A sum of squares for two coupled anharmonic coordinates

(a) A particle in two dimensions has H = −∇² + V with V = 4x⁴ + 4y⁴ + x²y − x²/2 (ħ²/2m = 1). E₀ is its lowest energy. Enclose E₀ between a sum of squares and a Gaussian.
(b) As in (a), with V = 4x⁴ + 4y⁴ + 2x²y − x²/2.
(c) As in (a), with V = 4x⁴ + 4y⁴ + 4x²y − x²/2.

Bounds are rounded outwards (lower ones down, upper ones up). Gaps and percentages come from the rounded numbers as printed.

(a) For any real vector field W, H = ΣAᵢ†Aᵢ + U with Aᵢ = ∂ᵢ + Wᵢ and U = V + div W − |W|². So E₀ ≥ min U.

W = (3x/2, 3y/2) has div W = 3 and |W|² = 9x²/4 + 9y²/4, so
  U = 4x⁴ + 4y⁴ + x²y − 11x²/4 − 9y²/4 + 3
    = 4(x² − y²/16 + y/8 − 11/32)² + (255/64)(y² + 2y/255 − 11/30)² + x²y²/2 + (223/510)(y + 187/446)² + 427/223
and E₀ ≥ 427/223 > 1.91.

W = (3x/2, 3y/2 + 1/8) has div W = 3 and |W|² = 9x²/4 + 9y²/4 + 3y/8 + 1/64, so
  U = 4x⁴ + 4y⁴ + x²y − 11x²/4 − 9y²/4 − 3y/8 + 191/64
    = 4(x² + y/8 − 11/32)² + 4(y² − 5/16)² + (3/16)(y − 1/12)² + 407/192
and E₀ ≥ 407/192 > 2.11.

Upper bound. Let ψ² be Gaussian with variances (α, β) and mean (0, y₀), so that its kinetic energy is 1/(4α) + 1/(4β). Here ⟨V⟩ = 12α² + 4y₀⁴ + 24y₀²β + 12β² + y₀α − α/2. With α = 1/4, β = 1/4 and y₀ = 0, E₀ ≤ (1 + 1) + (3/4 + 3/4 − 1/8) = 27/8 < 3.38.

So 2.11 ≤ E₀ ≤ 3.38, a gap of 39% of the zero-point energy (3.27). Numerically (uncertified) E₀ ≈ 3.246. On the same scale the lower bounds 1.91 and 2.11 miss it by 41% and 35%, and the upper by 4.1%.

(b) W = (3x/2, 3y/2) has div W = 3 and |W|² = 9x²/4 + 9y²/4, so
  U = 4x⁴ + 4y⁴ + 2x²y − 11x²/4 − 9y²/4 + 3
    = 4(x² + y/4 − 11/32)² + 4(y² − 13/32)² + (3/4)(y + 11/24)² + 1313/768
and E₀ ≥ 1313/768 > 1.70.

W = (3x/2, 3y/2 + 1/4) has div W = 3 and |W|² = 9x²/4 + 9y²/4 + 3y/4 + 1/16, so
  U = 4x⁴ + 4y⁴ + 2x²y − 11x²/4 − 9y²/4 − 3y/4 + 47/16
    = 4(x² + y/4 − 11/32)² + 4(y² − 11/32)² + (1/4)(y − 1/8)² + 509/256
and E₀ ≥ 509/256 > 1.98.

W = (3x/2, x²/2 + 3y/2) has div W = 3 and |W|² = x⁴/4 + 3x²y/2 + 9x²/4 + 9y²/4, so
  U = 15x⁴/4 + 4y⁴ + x²y/2 − 11x²/4 − 9y²/4 + 3
    = (15/4)(x² + y/15 − 11/30)² + 4(y² − 5/16)² + (7/30)(y + 11/28)² + 927/448
and E₀ ≥ 927/448 > 2.06.

Upper bound. Here ⟨V⟩ = 12α² + 4y₀⁴ + 24y₀²β + 12β² + 2y₀α − α/2. With α = 1/5, β = 1/5 and y₀ = 0, E₀ ≤ (5/4 + 5/4) + (12/25 + 12/25 − 1/10) = 84/25 = 3.36.

So 2.06 ≤ E₀ ≤ 3.36, a gap of 40% of the zero-point energy (3.28). Numerically (uncertified) E₀ ≈ 3.232. On the same scale the lower bounds 1.70, 1.98 and 2.06 miss it by 47%, 38% and 36%, and the upper by 3.9%.

(c) W = (x, y) has div W = 2 and |W|² = x² + y², so
  U = 4x⁴ + 4y⁴ + 4x²y − 3x²/2 − y² + 2
    = 4(x² − y²/8 + y/4 − 5/16)² + (63/16)(y² + 2y/63 − 37/126)² + (xy + x)² + (47/63)(y + 22/47)² + 52/47
and E₀ ≥ 52/47 > 1.10.

W = (4x/3, 5y/3 + 1/3) has div W = 3 and |W|² = 16x²/9 + 25y²/9 + 10y/9 + 1/9, so
  U = 4x⁴ + 4y⁴ + 4x²y − 41x²/18 − 25y²/9 − 10y/9 + 26/9
    = 4(x² − y²/12 + 5y/12 − 11/36)² + (143/36)(y² + 5y/143 − 215/429)² + (2/3)(xy + x/2)² + (43/143)(y + 10/129)² + 1760/1161
and E₀ ≥ 1760/1161 > 1.51.

W = (5x/4, x² + 7y/4) has div W = 3 and |W|² = x⁴ + 7x²y/2 + 25x²/16 + 49y²/16, so
  U = 3x⁴ + 4y⁴ + x²y/2 − 33x²/16 − 49y²/16 + 3
    = 3(x² + y/12 − 11/32)² + 4(y² − 53/128)² + (11/48)(y + 3/8)² + 7895/4096
and E₀ ≥ 7895/4096 > 1.92.

Upper bound. Here ⟨V⟩ = 12α² + 4y₀⁴ + 24y₀²β + 12β² + 4y₀α − α/2. With α = 1/4, β = 1/4 and y₀ = −1/8, E₀ ≤ (1 + 1) + (3/4 + 865/1024 − 1/8 − 1/8) = 3425/1024 < 3.35.

So 1.92 ≤ E₀ ≤ 3.35, a gap of 43% of the zero-point energy (3.35). Numerically (uncertified) E₀ ≈ 3.176. On the same scale the lower bounds 1.10, 1.51 and 1.92 miss it by 62%, 50% and 37%, and the upper by 5.2%.